Glauber dynamics of a lattice gas on the body-centred cubic lattice

Every site of the body-centred cubic lattice (each site has 8 neighbours) has a particle (●) or none (○). A configuration's weight has a factor 1/3 per bond with both ends occupied and 1/5 per particle. At rate 1 each site is redrawn given the rest. Bound the generator's least nonzero decay rate Δ, for all large periodic systems whose sides are multiples of 6 cells.

All bounds and ranges are rounded outwards (lower limits down, upper ones up). The percentage width comes from the printed bounds.

Dobrushin's bound. A one-site difference between two coupled copies heals at rate 1. It spreads to a neighbour no faster than its influence, the total variation by which it changes that neighbour's law. So Δ ≥ 1 − Σ influence. Throughout, outside neighbours are treated as independent, even if shared or adjacent, which only adds cases. A site's law, as one neighbour (the partner) changes, with one row for each value of its odds:
other neighbours | odds ●:○ without the partner | P(●) if the partner is ●, ○ | influence (decimals rounded up)
●●●●●●● | 1:10935 | 1/32806, 1/10936 | 0.000061
●●●●●●○ | 1:3645 | 1/10936, 1/3646 | 0.00019
●●●●●○○ | 1:1215 | 1/3646, 1/1216 | 0.00055
●●●●○○○ | 1:405 | 1/1216, 1/406 | 0.0017
●●●○○○○ | 1:135 | 1/406, 1/136 | 135/27608
●●○○○○○ | 1:45 | 1/136, 1/46 | 45/3128
●○○○○○○ | 1:15 | 1/46, 1/16 | 15/368
○○○○○○○ | 1:5 | 1/16, 1/6 | 5/48
Here 1 − (8·5/48) gives Δ ≥ 1/6.

Pairs. Minus the generator is a sum H of projectors hₓ = 1 − (conditional average over site x), which commute unless adjacent, so H² ≥ H + Σ{h,h′} over bonds. Also {h,h′} ≥ −c(h + h′), with c the two sites' maximal correlation given the rest. The largest distinct values:
their odds without each other | joint weights | c²
1:5, 1:5 | [[1,15], [15,75]] | 150²/(16·90·16·90) = 25/2304
So the largest c equals the largest influence, and this gains nothing on Dobrushin.

The coefficient of h may depend on the other sites, which h leaves alone. An exact check shows {h,h′} + ah + a′h′ ≥ 0 with these a, listed by the site's odds without its partner, for partner ●, ○:
1:10935 → −0.103, 5.442; 1:3645 → −0.773, 2.356; 1:1215 → −0.762, 0.232; 1:405 → −0.009, 0.003; 1:135 → 0.16, 0.005; 1:45 → 0.21, 0.013; 1:15 → 0.288, 0.036; 1:5 → 0.407, 0.082
Over its bonds, a site's a add up, for example, to −8·0.103 = −0.824 amid ●●●●●●●●; 5.442 − 7·0.773 = 0.031 amid ●●●●●●●○; 2·2.356 − 6·0.762 = 0.14 amid ●●●●●●○○; 3·0.232 − 5·0.009 = 0.651 amid ●●●●●○○○; 6·0.013 + 2·0.288 = 0.654 amid ●●○○○○○○; 7·0.036 + 0.407 = 0.659 amid ●○○○○○○○; 8·0.082 = 0.656 amid ○○○○○○○○. The largest possible sum is 0.659, so Δ ≥ 0.341.

Clusters. A semidefinite program shares the products in H² among the bonds and the connected sets of k sites, so that each set's Σb{h,h′} + Σah is ≥ 0 for every boundary. Then Δ ≥ 1 − Σa, summed over the sets that contain a site.
k | shapes | boundary cases | Δ ≥ (each a constant) | Δ ≥ (each a depends on the neighbours) | unknowns in the latter | seconds
2 | 1 | 36 | 0.166 | 0.348 | 16 | 0.06
3 | 1 | 288 | 0.207 | 0.366 | 55 | 0.5
4 | 3 | 2758 | 0.245 | 0.378 | 129 | 33
Without the positive products of non-neighbours, k = 4 gives 0.358.

Upper bound. Δ ≤ ⟨H²⟩/⟨H⟩ for any test function. Take Σεₓuₓ, with u = 1, 0 on ●, ○ and ε alternating in sign. With dₓ = hₓuₓ, the ratio is 1 + 2Σ_bonds Re(ε*ε′)⟨dd′⟩/Σ_sites |ε|²⟨d²⟩. Each average lies between its extremes over all boundary conditions of a surrounding patch:
patch | ⟨d²⟩ | ⟨dd′⟩ | Δ ≤
16 sites (0.07 s) | 0.063 to 0.138 | 0.0038 to 0.0131 | 0.780
20 sites (1 s) | 0.063 to 0.134 | 0.0038 to 0.013 | 0.774
Per cell, the last is 1 + (−8·0.0038)/(0.134). So 0.378 ≤ Δ ≤ 0.774, a width of 51% of the upper bound.